Temple and Schur bounds for Ni₅ as a ring of 5 with second-neighbour bonds

All 5 sites are Ni²⁺ (s = 1). H = Σ J Sᵢ·Sⱼ over 10 bonds (model values, cm⁻¹):
J = 20 on 1–3, 1–4, 2–4, 2–5, 3–5
J = 12 on 1–2
J = 10 on 1–5, 2–3, 4–5
J = 8 on 3–4
Bound E(S), the lowest energy of total spin S, and find the ground state's spin.

Bounds are rounded outwards (lower ones down, upper ones up), and the squared elements w and the terms of Schur's sum are rounded up. Errors and differences come from the printed numbers.

With S(…) summing spins, H is H₀ = 20 S₁·S₄ + 10 S(1,4)·S₅ + 10 S₂·S₃ + 20 S(1,4,5)·S(2,3) plus V = −8 S₁·S₂ − 12 S₃·S₄. If S(1,4), S(1,4,5) and S(2,3) have spins a, b and c, H₀ has Kambe's levels ε = 5 a(a+1) − 5 b(b+1) − 5 c(c+1) + 10 S(S+1) − 70. Piece by piece,
  −8 S₁·S₂ ≥ −8×1×1 = −8
  −12 S₃·S₄ ≥ −12×1×1 = −12
So V ≥ −8 − 12 = −20.

By Weyl, a sector's nth level is at least its nth ε − 20; ρ is this bound for n = 2. Its first Kambe state has ⟨H⟩ = η ≥ E, where each bond of V adds J × projection factors × the dot product of the groups it joins. V's squared elements w to other states follow from 6j symbols, and only nonzero ones are listed. Temple gives E ≥ η − Σw/(ρ − η) if η < ρ. The Schur complement gives E ≥ L if L < ρ and Σ w/(ε − 20 − L) ≤ η − L.

S = 0, 6 multiplets: (a, b, c) = (1, 2, 2) at ε = −120, (2, 2, 2) at −100, (0, 1, 1) at −90, (1, 1, 1) at −80, …
  η = −120 − 8×(1/4)×(1/2)×(−6) − 12×(1/2)×(1/4)×(−6) = −105, and ρ = −120.
  To (2, 2, 2) at −100: w = (−8 + 12)²×3/16 = 3
  To (0, 1, 1) at −90: w = (−8 − 12)²×5/9 < 222.3
  To (1, 1, 1) at −80: w = (−8 + 12)²×5/48 < 1.667
  To (2, 1, 1) at −60: w = (−8 − 12)²×1/144 < 2.778
  Temple fails, as η ≥ ρ.
  Schur: L = −123.1 works, as 3/3.1 + 222.3/13.1 + 1.667/23.1 + 2.778/43.1 ≤ 0.97 + 16.97 + 0.08 + 0.07 = 18.09 ≤ 18.1.

S = 1, 15 multiplets: (a, b, c) = (2, 3, 2) at ε = −110, (1, 2, 2) at −100, (0, 1, 2) at −90, (1, 1, 2) at −80, …
  η = −110 − 8×(1/3)×(1/2)×(−8) − 12×(1/2)×(1/3)×(−8) = −250/3, between −83.34 and −83.33, and ρ = −120.
  To (1, 2, 2) at −100: w = (−8 + 12)²×7/60 < 1.867
  To (1, 2, 1) at −80: w = (−8 − 12)²×7/20 = 140
  To (2, 2, 2) at −80: w = (−8 − 12)²×7/180 < 15.56
  To (2, 2, 1) at −60: w = (−8 + 12)²×7/60 < 1.867
  Temple fails, as η ≥ ρ.
  Schur: L = −120.1 works, as 1.867/0.1 + 140/20.1 + 15.56/20.1 + 1.867/40.1 ≤ 18.67 + 6.97 + 0.78 + 0.05 = 26.47 ≤ 36.76.

S = 2, 15 multiplets: (a, b, c) = (2, 3, 2) at ε = −70, (1, 2, 2) at −60, (0, 1, 2) at −50, (2, 3, 1) at −50, …
  η = −70 − 8×(1/3)×(1/2)×(−6) − 12×(1/2)×(1/3)×(−6) = −50, and ρ = −80.
  To (1, 2, 2) at −60: w = (−8 + 12)²×3/10 = 4.8
  To (2, 3, 1) at −50: w = (−8 + 12)²×2/9 < 3.556
  To (1, 2, 1) at −40: w = (−8 − 12)²×7/30 < 93.34
  To (2, 2, 2) at −40: w = (−8 − 12)²×1/10 = 40
  To (2, 2, 1) at −20: w = (−8 + 12)²×7/90 < 1.245
  Temple fails, as η ≥ ρ.
  Schur: L = −80.3 works, as 4.8/0.3 + 3.556/10.3 + 93.34/20.3 + 40/20.3 + 1.245/40.3 ≤ 16 + 0.35 + 4.6 + 1.98 + 0.04 = 22.97 ≤ 30.3.

Diagonalization certifies −115.50 ≤ E(0) ≤ −115.49. Errors from that upper end, relative to η − E ≈ −105 + 115.49 = 10.49, with Schur and Ritz keeping the lowest Kambe states exactly:
  Weyl: ≥ −140 (234%)
  1 state: ≥ −123.1 (73%), ≤ −105 (100%)
  2 states: ≥ −122.8 (70%), ≤ −105.0 (100%)
  3 states: ≥ −116.36 (8.3%), ≤ −114.2 (12%)
  4 states: ≥ −115.94 (4.3%), ≤ −114.4 (10%)
Second-order perturbation theory, −105 − 3/20 − 222.3/30 − 1.667/40 − 2.778/60 ≈ −112.6, is too high by 28% of η − E.

For other spins Weyl gives E(3) ≥ −30 from (2, 3, 2), E(4) ≥ 50 from (2, 3, 2), E(5) ≥ 150 from (2, 3, 2). That leaves S = 0 and 1 open. With every sector diagonalized, E(0) ≤ −115.49 and any other spin has E ≥ −96.83, so 0 is lowest, by at least 18.66 cm⁻¹.